Contact forces on a line: energy bounds for AAABC with masses 4 : 1 : 1

Particles on a continuous line, at zero total momentum, have H = Σpᵢ²/2mᵢ − Σgᵢⱼ δ(xᵢ − xⱼ), with ħ = 1, masses m_A = 4, m_B = 1 and m_C = 1, and couplings g_AA = 0, g_AB = 2, g_AC = 3 and g_BC = 1. Like particles are bosons. Bound the bottom E of the spectrum of AAABC, and test its stability.

Bounds given as decimals are rounded outwards (lower ones down, upper ones up), and decimal values of ε down. Percentages come from the printed numbers.

Pairs. If the kinetic energy is shared out as Σaᵢⱼpᵢⱼ², with pᵢⱼ conjugate to xᵢ − xⱼ, each attractive pair contributes at least −g²/4a. With μ the reduced mass, the naive a = 1/(8μ) drops the pairs' overall motion, and Hall and Post's a = (mᵢ + mⱼ)/(2μΣm) does not. Their optimized version also mixes spectators' momenta into each pᵢⱼ (particles are numbered alphabetically). Percentages are gaps to the best upper bound, relative to its size.
The attractive pairs AB, AC and BC get a = (5/32, 5/32, 1/4) and E ≥ 3 × (−32/5) + 3 × (−72/5) − 1 = −317/5 (153%), or a = (25/112, 25/112, 1/7) and E ≥ 3 × (−112/25) + 3 × (−252/25) − 7/4 ≥ −45.43 (81%). With p₁₄ = (p₁ − p₄)/2 + (11/82)(p₂ + p₃) + (17/82)p₅, p₁₅ = (p₁ − p₅)/2 + (1/62)(p₂ + p₃) + (7/62)p₄ and p₄₅ = (p₄ − p₅)/2 − (5/48)(p₁ + p₂ + p₃), the shares can be a = (0.2790, 0.3738, 0.1598), rounded down, and E ≥ −30.38 (21%).

Orderings. Cut space into the orderings of the particles, and split each contact's g into shares y and y′ for the two orderings that meet there. In one ordering, give the particles numbers u that step up by y from left to right. Completing the squares |∂ᵢΨ + 2mᵢuᵢΨ|², with Σmu shifted to 0, absorbs those shares and leaves the energy ε = −2[Σmu² − (Σmu)²/Σm], so E ≥ min ε. One choice is y = g/2. Another is Barta's, 2mᵢuᵢ = −∂ᵢ ln ψ for ψ = exp(−Σκᵢⱼ|xᵢ − xⱼ|) with κ = μg, and then ε is ψ's local energy. Mirror images are counted together.
Here κ = 0 (AA), 8/5 (AB), 12/5 (AC) and 1/2 (BC).
ordering | ε for y = g/2 | 2mu from ψ | its ε
AAABC | −157/28 | −4, −4, −4, 43/10, 77/10 | −44.89
AAACB | −43/4 | −4, −4, −4, 67/10, 53/10 | −42.49
AABAC | −1013/28 | −4, −4, 11/10, −4/5, 77/10 | −34.33
AABCA | −1357/28 | −4, −4, 11/10, 29/10, 4 | −10.81
AACAB | −259/4 | −4, −4, 19/10, 4/5, 53/10 | −19.93
AACBA | −1405/28 | −4, −4, 19/10, 21/10, 4 | −10.01
ABAAC | −853/28 | −4, −21/10, −4/5, −4/5, 77/10 | −34.01
ABACA | −3013/28 | −4, −21/10, −4/5, 29/10, 4 | −10.49
ACAAB | −1573/28 | −4, −29/10, 4/5, 4/5, 53/10 | −20.41
BAAAC | −181/28 | −53/10, −4/5, −4/5, −4/5, 77/10 | −43.93
Halving is limited by ABACA, where u = (0, 1, 2, 7/2, 5) and E ≥ −2[517/4 − (65/2)²/14] = −3013/28 (329%). Barta's choice is limited by AAABC, and gives E ≥ −44.89 (79%).

Best shares. Maximizing min ε, with y + y′ ≥ g at each contact, is a convex problem, whose solution is rounded here. The last column compares its multipliers with the orderings' probabilities in the best one-term trial state, each rounded so that they add up to 1.
ordering | y | ε | probability
AAABC | 0, 0, 2, 1.38 | −26.72 | 0.091 / 0.066
AAACB | 0, 0, 2.97, −0.38 | −26.65 | 0.125 / 0.089
AABAC | 0, 0.98, 0, 2.75 | −26.80 | 0.093 / 0.082
AABCA | 0, 1.05, 0.82, 0.25 | −26.59 | 0.055 / 0.084
AACAB | 0, 1.42, 0.03, 1.85 | −26.83 | 0.111 / 0.120
AACBA | 0, 1.72, 0.18, 0.15 | −26.80 | 0.059 / 0.090
ABAAC | 0, 1.02, 0, 2.91 | −26.66 | 0.105 / 0.100
ABACA | 0, 0.95, 1.28, 0.09 | −26.74 | 0.066 / 0.101
ACAAB | −0.08, 1.58, 0, 2 | −26.55 | 0.119 / 0.135
BAAAC | 2, 0, 0, 3.08 | −26.81 | 0.176 / 0.133
So E ≥ −26.83, and with six decimals in y, E ≥ −26.72 (6.6%, 0.1 s).

Upper bounds. The state exp(−Σ c × gap between neighbours) is continuous if each rate c depends only on the two groups that the gap separates, and an ordering then has weight Π1/c, as does its mirror image.
Barta's ψ has c = 4 (A|AABC), 53/10 (B|AAAC), 77/10 (C|AAAB), 8 (AA|ABC), 61/10 (AB|AAC), 69/10 (AC|AAB) and 12 (BC|AAA), and the weighted mean of its unrounded ε gives E ≤ −21.79. Rates (6.4, 4.8, 6.5, 9.9, 8.2, 8.8, 11) give −24.71, and a sum of six such terms gives −25.07 (5.3 s).

Result. The same method bounds the fragments, whose energies are the break-up thresholds. For the whole cluster, −26.72 ≤ E ≤ −25.07. The thresholds obey E(AABC) ≥ −15.58, E(AAAC) ≥ −15.47, E(AAC) + E(AB) ≥ −10.60 and E(AAB) + E(AC) ≥ −7.60, and the rest are no lower than the last, so AAABC is stable by at least 9.4.